The monomer–dimer gas on the trellis lattice with two types of bond

The infinite trellis lattice has sites A and B in each cell (r₁,r₂). With a bare letter meaning cell 0, the bonds of type 1 are the translates of A–A(1,0), A–B, A–B(−1,0) and B–B(1,0); those of type 2 are the translates of A–B(0,−1). Dimers cover bonds, no two sharing a site, with activity z on type 1 and 2z on type 2, where z = 2. Bound the pressure p = lim (ln Z)/N per site.

Bounds are rounded outwards (lower ones down, upper ones up), and the gaps between them come from the printed numbers.

By Heilmann–Lieb the matching polynomial's roots are real, with squares x ≤ 4×5 = 20, as a path continues along bonds of total weight at most 5. So p is the mean of g(x) = ½ ln(1 + 2x), whose derivatives alternate in sign. By Godsil, ⟨xᵏ⟩ counts closed walks of length 2k on the tree of self-avoiding paths, each outward step weighted by its activity over z.

From any site, the paths of 1, 2, … steps weigh 6, 28, 126, 542, 2320, and the closed walks of 2, 4, … steps 6, 6² + 4×5 + 2×4 = 64, 6³ + 2×6×28 + 4×5² + 2×4² + 126 = 810, then 11124 and 160216.
With two rings of 3 bonds per cell, of total weight 2, the mean first departs from that on the tree of all non-reversing paths at k = 3: 816 − 6×2/2 = 810.

For k = 0, 1, …, the moments mₖ = ⟨xᵏ⟩ begin 1, 6, 64, 810, 11124, 160216, 2380414, 36149434. The means of (20 − x)xᵏ begin 14, 56, 470, 5076, 62264, 823906.

A Gauss, Radau or Lobatto rule replaces the spectrum by a few weighted nodes with the same moments up to order K, fixing none, one or both ends of x's range as nodes. The others are the roots of a polynomial that is orthogonal under the weight which vanishes at those ends. The rule integrates a Hermite interpolant of g, whose remainder has one sign, so rules with a node at 0 give lower bounds and the others upper bounds.
K = 1: Lobatto gives (7/10) g(0) + (3/10) g(20), so p ≥ 0.557.
   Gauss gives g(6), so p ≤ 1.283.
K = 2: Radau gives (7/16) g(0) + (9/16) g(32/3), so p ≥ 0.873.
   Radau gives (7/8) g(4) + (1/8) g(20) ≈ 0.9613 + 0.2321, so p ≤ 1.194.
K = 3: Lobatto gives (861/2350) g(0) + 0.5748 g(235/28) + (191/3250) g(20) ≈ 0 + 0.827 + 0.109, so p ≥ 0.936.
   Gauss, from the roots of 14x² − 213x + 382, gives 0.6453 g(2.077) + 0.3547 g(13.14) ≈ 0.5291 + 0.5863, so p ≤ 1.116.
K = 4: Radau, from the roots of 191x² − 3726x + 13959, gives 0.27416 g(0) + 0.47788 g(5.058) + 0.24796 g(14.45) ≈ 0 + 0.575 + 0.421, so p ≥ 0.996.
   Radau, from the roots of 861x² − 11186x + 15839, gives 0.57561 g(1.6173) + 0.3964 g(11.37) + 0.028033 g(20) ≈ 0.4154 + 0.6277 + 0.0521, so p ≤ 1.096.
K = 5: Lobatto, from the roots of 15839x² − 275266x + 874576, gives 0.2443 g(0) + 0.4509 g(4.185) + 0.2913 g(13.19) + 0.01349 g(20) ≈ 0 + 0.504 + 0.482 + 0.025, so p ≥ 1.011.
   Gauss, from the roots of 3827x³ − 91516x² + 536196x − 460022, gives 0.4599 g(1.032) + 0.3562 g(7.647) + 0.1839 g(15.23) ≈ 0.2575 + 0.4970 + 0.3171, so p ≤ 1.072.
K = 6: Radau, from the roots of 230011x³ − 6487087x² + 51476442x − 99765697, gives 0.1982 g(0) + 0.3827 g(2.871) + 0.2761 g(9.606) + 0.1430 g(15.73) ≈ 0 + 0.365 + 0.415 + 0.249, so p ≥ 1.029.
   Radau, from the roots of 2136749x³ − 46648363x² + 241586098x − 175016343, gives 0.4209 g(0.8624) + 0.3504 g(6.618) + 0.2223 g(14.35) + 0.006396 g(20) ≈ 0.2110 + 0.4653 + 0.3769 + 0.0119, so p ≤ 1.066.

Gaps are relative to the last row's midpoint, p ≈ 1.05, and some odd K are skipped.
K | p ≥ | p ≤ | gap/p
6 | 1.029 | 1.066 | 3.5%
7 | 1.033 | 1.057 | 2.3%
8 | 1.039 | 1.055 | 1.5%
10 | 1.0437 | 1.0498 | 0.58%
12 | 1.0454 | 1.0480 | 0.25%
These rules and 12 exact moments took 0.5 s. The Mayer series begins 6 − 64 + 1080 − 22248 ≈ −21226, with growing terms. Over a range of z, K = 8 gives:
z | p ≥ | p ≤
1/2 | 0.57030 | 0.57102
1 | 0.7907 | 0.7949
2 | 1.039 | 1.055
4 | 1.307 | 1.344
8 | 1.587 | 1.655
20 | 1.966 | 2.090

The covered share of the sites is ρ = ⟨zx/(1 + zx)⟩. Its derivatives in x alternate too, and the rules without the top node are Padé approximants. These are the first few.
ρ ≤ 6z/(1 + 6z) ≤ 0.9231
ρ ≥ 18z/(3 + 32z) ≥ 0.5373
ρ ≤ (84z + 382z²)/(14 + 213z + 382z²) ≤ 0.8618
ρ ≥ (1146z + 10132z²)/(191 + 3726z + 13959z²) ≥ 0.6745
ρ ≤ (22962z + 304168z² + 460022z³)/(3827 + 91516z + 536196z² + 460022z³) ≤ 0.8222
K = 12 gives 0.766 ≤ ρ ≤ 0.779. The Bethe approximation, which ignores rings, gives p ≈ 1.0472, and that is not excluded by the bounds.